Order of two Bloch levels at Γ in a rhombohedral lattice with space group R3m

A particle in the infinite continuum has H = −∇² + V, with

V = −0.2 C₁ + 0.2 C₂ + 0.2 C₃
C₁ = cos(x + z) + cos(y − z) + cos(x − y − z)
C₂ = sin(x + z) − sin(y − z) − sin(x − y − z)
C₃ = cos(x − 2z) + cos(y + 2z) + cos(x − y + 2z)

The coordinates are the phases bᵢ·r of the conventional cell's reciprocal basis, so ∇² = ∂x² + ∂x∂y + ∂y² + 0.75∂z², with energies in units of ħ²b₁²/2m. Reciprocal vectors G = (h, j, l) have integer entries with j + l − h divisible by 3, and |G|² = h² + hj + j² + 0.75l².

At Bloch vector k = (0, 0, 0), sector A is even under (x, y, z) → (−x + y, y, z) and (−y, −x, z). Sector B is even under (−x + y, −x, z), and odd under (−x + y, y, z). Bound their lowest levels, E_A and E_B, and Δ = E_B − E_A.

Bounds and percentage ranges are rounded outwards (lower limits down, upper ones up), and each term in a sum's upper bound is rounded up. Percentages, and bounds on Δ for this V, come from the printed numbers.

Term by term V ≥ −(0.2×3 + 0.2×3 + 0.2×3) = −1.8, and subdividing the cell proves V ≥ v = −1.26.

Sector A has symmetrized waves of kinetic energy 0, 1.75, 1.75, …, of which four are needed.

function | kinetic energy t | mean square
f₁ = 1 | 0 | 1
f₂ = cos(x + z) + cos(y − z) + cos(x − y − z) | 1.75 | 3/2
f₃ = sin(x + z) − sin(y − z) − sin(x − y − z) | 1.75 | 3/2
f₄ = cos(x − 2z) + cos(y + 2z) + cos(x − y + 2z) | 4 | 3/2

C₁f₁ = f₂
C₂f₁ = f₃
C₃f₁ = f₄
Vf₁ = −0.2 f₂ + 0.2 f₃ + 0.2 f₄

So f₁ has energy θ = 0, and squared couplings (after normalization) w₂ = 0.2²×(3/2) = 0.06, w₃ = 0.2²×(3/2) = 0.06 and w₄ = 0.2²×(3/2) = 0.06. Orthogonal to f₁, H ≥ t + v ≥ 1.75 − 1.26 = 0.49. By the Schur complement, any E below 0.49 with Σ w/(t + v − E) ≤ θ − E is a lower bound. At E = −0.2 the sum is 0.12/0.69 + 0.06/2.94 ≤ 0.174 + 0.021 = 0.195, and θ − E = 0.2, so E_A ≥ −0.2. Temple's inequality, with variance Σw = 0.18 and the second level at least 0.49, gives 0 − 0.18/0.49 ≥ −0.37. V averages 0.2 in f₂, so f₁ + u f₂ has energy (−0.6 u + 2.925 u²)/(1 + 1.5 u²), and u = 0.1 gives E_A ≤ −0.03.

Sector B starts at t = 3, 7.75, 7.75, …, of which four are needed.

function | t | mean square
g₁ = sin(2x − y) − sin(x − 2y) − sin(x + y) | 3 | 3/2
g₂ = cos(3x − 2y − z) − cos(3x − y + z) − cos(2x − 3y − z) + cos(2x + y + z) + cos(x − 3y + z) − cos(x + 2y − z) | 7.75 | 3
g₃ = sin(3x − 2y − z) + sin(3x − y + z) − sin(2x − 3y − z) − sin(2x + y + z) − sin(x − 3y + z) − sin(x + 2y − z) | 7.75 | 3
g₄ = sin(3x − 2y + 2z) + sin(3x − y − 2z) − sin(2x − 3y + 2z) − sin(2x + y − 2z) − sin(x − 3y − 2z) − sin(x + 2y + 2z) | 10 | 3

C₁g₁ = (1/2) g₃
C₂g₁ = (1/2) g₂
C₃g₁ = (1/2) g₄
Vg₁ = 0.1 g₂ − 0.1 g₃ + 0.1 g₄

Here θ = 3, and w₂ = 0.1²×2 = 0.02, w₃ = 0.1²×2 = 0.02 and w₄ = 0.1²×2 = 0.02. E must stay below 7.75 − 1.26 = 6.49. At E = 2.985 the sum is 0.04/3.505 + 0.02/5.755 ≤ 0.0115 + 0.0035 = 0.0150, and θ − E = 0.015, so E_B ≥ 2.985. Temple's inequality, with variance Σw = 0.06, gives 3 − 0.06/3.49 ≥ 2.982. V averages −0.1 in g₂, so g₁ + u g₂ has energy (3 + 0.4 u + 15.3 u²)/(1 + 2 u²), and u = −0.021 gives E_B ≤ 2.996.

So far 3.015 ≤ Δ ≤ 3.196, which already puts A lower. Now let P project on a sector's n functions of least kinetic energy, listed above or not. Ritz's upper bound ignores the rest. Schur's lower bound keeps the couplings to them, but lowers V to −1.26 among them. Aronszajn's lowers W = V + 1.26 ≥ 0 to WP(PWP)⁻¹PW, and also bounds the second level, which Temple's inequality needs.

sector | n | Ritz (upper) | Schur | Aronszajn | Temple | (upper − best lower)/splitting | time
A | 1 | 0.00 | −0.20 | −0.18 | −0.37 | 5.9% | 4 ms
A | 3 | −0.066 | −0.092 | −0.091 | −0.114 | 0.81% | 4 ms
A | 8 | −0.08421 | −0.08501 | −0.08498 | −0.08741 | 0.025% | 4 ms
A | 18 | −0.084855 | −0.084879 | −0.084879 | −0.085027 | 0.00078% | 5 ms
B | 1 | 3.000 | 2.985 | 2.985 | 2.982 | 0.49% | 3 ms
B | 3 | 2.9916 | 2.9880 | 2.9881 | 2.9872 | 0.11% | 3 ms
B | 7 | 2.988724 | 2.988694 | 2.988695 | 2.988665 | 0.00094% | 3 ms

Hence 3.073550 ≤ Δ ≤ 3.073603, and A is lower. Among all the levels at this k (uncertified), E_A is band 1 and E_B is band 13.

First-order perturbation theory gives Δ = 3. Second order gives 0 − 0.12/1.75 − 0.06/4 ≈ −0.083571 for A, which is provably too high, by 0.041% to 0.043% of |Δ|. For B it gives 3 − 0.04/4.75 − 0.02/7 ≈ 2.988722, which is inside the certified interval.

By Hellmann–Feynman, ⟨C⟩ is a level's slope in that term's amplitude. Every term has mean 0 in f₁ and g₁. The means in the converged states are uncertified, and the last column is proved.

term | mean in state A | in state B | Δ without the term
C₁ | 0.27 | 0.04 | [3.05, 3.06]
C₂ | −0.42 | −0.04 | [3.03, 3.04]
C₃ | −0.17 | −0.03 | [3.05, 3.06]